Testing a bound from the variance for a linear rotor in an axial field

(a) A linear rotor has H = L² + V with V = −(1/2) cos θ − (1/2) cos²θ + 4 cos³θ, in units of its rotational constant. E₀ is its lowest energy with L_z = 2. Writing ψ = f(θ) sin²θ e^(2iϕ) turns H into −∇² + V on f, where ∇²f = f″ + 5f′ cot θ, with weight sin⁵θ, and V gains the constant 6. With c = cos θ ∈ [−1, 1] and the constant 6 included, V = 4c³ − c²/2 − c/2 + 6. The state f = 1 − c has mean energy η and variance σ². Let C = η − σ²/6, which is Temple's formula with the free problem's first spacing. Prove or refute the claim E₀ ≥ C.
(b) As in (a), with V = −cos θ − (1/2) cos²θ + 4 cos³θ (which becomes 4c³ − c²/2 − c + 6).

Bounds are rounded outwards (lower ones down, upper ones up), energy variances are rounded up, and in the proof C is rounded towards E₀. Gaps and percentages come from the rounded numbers as printed.

(a) For f = 1 − c, (H − 6)f = −4c⁴ + 9c³/2 − 13c/2. Averaging over the normalized measure, ⟨cⁿ⁺²⟩/⟨cⁿ⟩ = (n + 1)/(n + 7) and odd moments vanish, so ⟨c²⟩ = 1/7, ⟨c⁴⟩ = 1/21, ⟨c⁶⟩ = 5/231 and ⟨c⁸⟩ = 5/429. Then
  ‖f‖² = ⟨c² − 2c + 1⟩ = 1/7 + 1 = 8/7
  (f, (H − 6)f) = ⟨4c⁵ − 17c⁴/2 + 9c³/2 + 13c²/2 − 13c/2⟩ = −17/42 + 13/14 = 11/21
  ‖(H − 6)f‖² = ⟨16c⁸ − 36c⁷ + 81c⁶/4 + 52c⁵ − 117c⁴/2 + 169c²/4⟩ = 80/429 + 135/308 − 39/14 + 169/28 = 11636/3003
so η = 6 + (11/21)/(8/7) = 155/24 and σ² = (11636/3003)/(8/7) − (11/24)² < 3.19. Exactly, σ² = 261961/82368, so C = 155/24 − (261961/82368)/6 > 5.928. Temple's inequality would need a proof that the rest of the spectrum in this sector lies above 155/24 + 6 = 299/24.

Take f = 1 − c/5, so that f′ = (1/5) sin θ. Averaging over the normalized measure, ⟨cⁿ⁺²⟩/⟨cⁿ⟩ = (n + 1)/(n + 7) and odd moments vanish, so ⟨c²⟩ = 1/7 and ⟨c⁴⟩ = 1/21. Then
  norm = ⟨c²/25 − 2c/5 + 1⟩ = 1/175 + 1 = 176/175
  kinetic = ⟨−c²/25 + 1/25⟩ = −1/175 + 1/25 = 6/175
  potential = ⟨4c⁵/25 − 81c⁴/50 + 209c³/50 − 3c²/50 − 29c/10 + 6⟩ = −27/350 − 3/350 + 6 = 207/35
and E₀ ≤ (6/175 + 207/35)/(176/175) = 1041/176 < 5.915. That is less than C, so the claim is false.

A valid lower bound. For real W(θ), integrating ‖f′ + Wf‖² by parts gives H = A†A + U, with A = d/dθ + W and U = V + div W − W², where div W = W′ + 5W cot θ. As A†A ≥ 0, E₀ ≥ inf U, and a number lies under U if the difference can be written with no negative term. With W = (bc² + ac) sin θ, U = b²c⁶ + 2abc⁵ + (a² − b²)c⁴ + (−2ab + 8b + 4)c³ + (−a² + 7a − 1/2)c² − (2b + 1/2)c + 6 − a, and inf U is largest near a = 0.217 and b = −0.413. For W = (c/6 − c²/2) sin θ,
  div W = −4c³ + 7c²/6 + c − 1/6 and W² = −c⁶/4 + c⁵/6 + 2c⁴/9 − c³/6 + c²/36
  U = c⁶/4 − c⁵/6 − 2c⁴/9 + c³/6 + 23c²/36 + c/2 + 35/6
  U − 3293/576 = (c + 1/2)²[(1/4)c²(c − 5/6)² + (c + 1)(13/72 − c/24) + 41/144] + c²/576 ≥ 0
so E₀ ≥ 3293/576 > 5.717.

So 5.717 ≤ E₀ ≤ 5.915, a gap of 2.0% of the height above the bottom of the well (9.91). Numerically (uncertified) E₀ ≈ 5.9065. On the same scale the lower bound misses it by 1.9%, and the upper by 0.086%. C ≈ 5.9283 lies above the numerical E₀ by 0.22% of that scale. The next level in this sector is near 11.8, against η ≈ 6.46.

(b) For f = 1 − c, (H − 7)f = −4c⁴ + 9c³/2 + c²/2 − 6c − 1. Averaging over the normalized measure, ⟨cⁿ⁺²⟩/⟨cⁿ⟩ = (n + 1)/(n + 7) and odd moments vanish, so ⟨c²⟩ = 1/7, ⟨c⁴⟩ = 1/21, ⟨c⁶⟩ = 5/231 and ⟨c⁸⟩ = 5/429. Then
  ‖f‖² = ⟨c² − 2c + 1⟩ = 1/7 + 1 = 8/7
  (f, (H − 7)f) = ⟨4c⁵ − 17c⁴/2 + 4c³ + 13c²/2 − 5c − 1⟩ = −17/42 + 13/14 − 1 = −10/21
  ‖(H − 7)f‖² = ⟨16c⁸ − 36c⁷ + 65c⁶/4 + 105c⁵/2 − 183c⁴/4 − 15c³ + 35c² + 12c + 1⟩ = 80/429 + 325/924 − 61/28 + 5 + 1 = 4364/1001
so η = 7 + (−10/21)/(8/7) = 79/12 and σ² = (4364/1001)/(8/7) − (5/12)² < 3.65. Exactly, σ² = 74977/20592, so C = 79/12 − (74977/20592)/6 > 5.976. Temple's inequality would need a proof that the rest of the spectrum in this sector lies above 79/12 + 6 = 151/12.

Take f = 1 − c/5, so that f′ = (1/5) sin θ. Averaging over the normalized measure, ⟨cⁿ⁺²⟩/⟨cⁿ⟩ = (n + 1)/(n + 7) and odd moments vanish, so ⟨c²⟩ = 1/7 and ⟨c⁴⟩ = 1/21. Then
  norm = ⟨c²/25 − 2c/5 + 1⟩ = 1/175 + 1 = 176/175
  kinetic = ⟨−c²/25 + 1/25⟩ = −1/175 + 1/25 = 6/175
  potential = ⟨4c⁵/25 − 81c⁴/50 + 104c³/25 + 7c²/50 − 17c/5 + 6⟩ = −27/350 + 1/50 + 6 = 208/35
and E₀ ≤ (6/175 + 208/35)/(176/175) = 523/88 < 5.944. That is less than C, so the claim is false.

A valid lower bound. With W = ac² sin θ, U = a²c⁶ − a²c⁴ + (8a + 4)c³ − c²/2 − (2a + 1)c + 6, and inf U is largest near a = −0.500. For W = −(c²/2) sin θ,
  div W = c − 4c³ and W² = c⁴/4 − c⁶/4
  U = c⁶/4 − c⁴/4 − c²/2 + 6
  U − 11/2 = c⁶/4 − c⁴/4 − c²/2 + 1/2 = (1 − c²)[(1 − c²)(c²/4 + 1/4) + 1/4] ≥ 0
so E₀ ≥ 11/2 = 5.5.

So 5.500 ≤ E₀ ≤ 5.944, a gap of 4.7% of the height above the bottom of the well (9.42). Numerically (uncertified) E₀ ≈ 5.9212. On the same scale the lower bound misses it by 4.5%, and the upper by 0.24%. C ≈ 5.9765 lies above the numerical E₀ by 0.59% of that scale. The next level in this sector is near 11.8, against η ≈ 6.58.